An acceptor in a cubic valence band

The Luttinger parameters are γ₁ = 1, γ₂ = 0.2 and γ₃ = 0.3. With spin-3/2 matrices J, in effective atomic units, H = 0.75p² − 0.2Σ_a p_a²J_a² − 0.3Σ_(a<b) p_ap_b(J_aJ_b + J_bJ_a) − 1/r. Enclose E, the lowest level with F_z = L_z + J_z ≡ 3/2 mod 4 and odd parity, in the 3D continuum.

Bounds, including intermediate ones, are rounded outwards (lower ones down, upper ones up). Gaps and percentages come from the printed numbers.

The bands' inverse masses are 0.6 and 1.4 along [001], and 0.4 and 1.6 along [111]. The kinetic energy is ½p·Gp for a 12×12 matrix G, whose symmetric choice has eigenvalues −0.05208 (×4), 1.152 (×4), 1.5 (×2) and 2.3 (×2). The momenta commute, so 0.17iε_abc J_c + 0.13iε_abc J_c³ can be added to G_ab for free, which makes them 0.3957 (×4), 0.4080 (×4), 1.00125 (×2) and 3.39125 (×2).

The kinetic energy is at least 0.1975p², and the sector's lowest Coulomb level has n = 2, so E ≥ −1/(2·0.395·2²) ≥ −0.3165. From above, the trial function r e^(−λr) with nℓ, m, spin = 2p, 0, 3/2 has ⟨H⟩ = 0.42λ² − 0.5λ, and λ = 0.6 gives E ≤ −0.1488.

To prove E ≥ ε, show that H − ε has no negative eigenvalue. For a share t of the kinetic energy, write H − ε = [t(p² + λ²)/2 − 1/r] + W. The bracket is diagonal in the Sturmians, which are Coulomb functions with the common exponent λ and ⟨1/r⟩ = 1. Its entries are tλn − 1, with n = radial nodes + ℓ + 1, so only the first few are negative. W is a sum of squares ‖Xψ‖². Projecting each Xψ on a few Sturmians can only lower it, and leaves a finite matrix (Bazley–Fox).

Now every square is projected on n ≤ N + 1 and ℓ ≤ max ℓ + 1. The upper bound is Rayleigh–Ritz's on n ≤ N, with its own λ, and both are checked in interval arithmetic.
N | max ℓ | functions | λ | t | lower | upper | gap/binding | seconds, given λ
2 | 1 | 3 | 1.2 | 0.36 | −0.263 | −0.215 | 0.19 | 0.08
3 | 2 | 6 | 1.1 | 0.39 | −0.2585 | −0.215 | 0.17 | 0.09
4 | 3 | 16 | 1.5 | 0.22 | −0.2514 | −0.2478 | 0.014 | 0.09
6 | 5 | 47 | 1.5 | 0.22 | −0.25002 | −0.24950 | 0.0021 | 0.1
8 | 6 | 89 | 1.5 | 0.22 | −0.249846 | −0.249678 | 6.7e-4 | 0.2
11 | 7 | 212 | 2 | 0.12 | −0.249768 | −0.2497481 | 8.0e-5 | 0.3
15 | 8 | 356 | 2 | 0.12 | −0.2497577 | −0.2497528 | 2.0e-5 | 0.6
19 | 9 | 690 | 2.5 | 0.079 | −0.24975531 | −0.24975481 | 2.0e-6 | 2
The binding energy obeys 0.24975481 ≤ −E ≤ 0.24975531, and relative gaps use its lower end. The earlier lower bound falls short of the best upper one by 27% (G's least eigenvalue).

At N = 11 and ε = −0.249768, W = ½p·(G − 0.12)p + 0.009768.

Keeping only the lowest angular momenta, at N = 11 and the same λ, with t searched afresh:
max ℓ | its weight in ψ at N = 19 (uncertified) | lower | upper
1 | 0.9517 | −0.267 | −0.215
3 | 0.0468 | −0.25040 | −0.24880
5 | 0.0014 | −0.249791 | −0.249694

The best Ritz function's moments (uncertified), with the first trial's in brackets, are ⟨1/r⟩ ≈ 0.500 (0.300), ⟨r⟩ ≈ 2.53 (4.17), ⟨p²⟩ ≈ 1.06 (0.360), ⟨J_z⟩ ≈ 0.943 (1.50) and ⟨J_z²⟩ ≈ 1.36 (2.25).

Other levels, bounded the same way:
sector | level | lower | upper | level − E ≥ | ≤
F_z ≡ 3/2 mod 4, even | 1 | −0.67721 | −0.67675 | −0.42746 | −0.42699
F_z ≡ 1/2 mod 4, even | 1 | −0.67721 | −0.67675 | −0.42746 | −0.42699
F_z ≡ 1/2 mod 4, odd | 1 | −0.24977 | −0.24974 | −0.00002 | 0.00002

Varying a factor on γ₂ and γ₃:
factor | binding at least | at most
0.3 | 0.14454 | 0.14455
0.6 | 0.17468 | 0.17469
0.9 | 0.22486 | 0.22489
1 | 0.24975 | 0.24976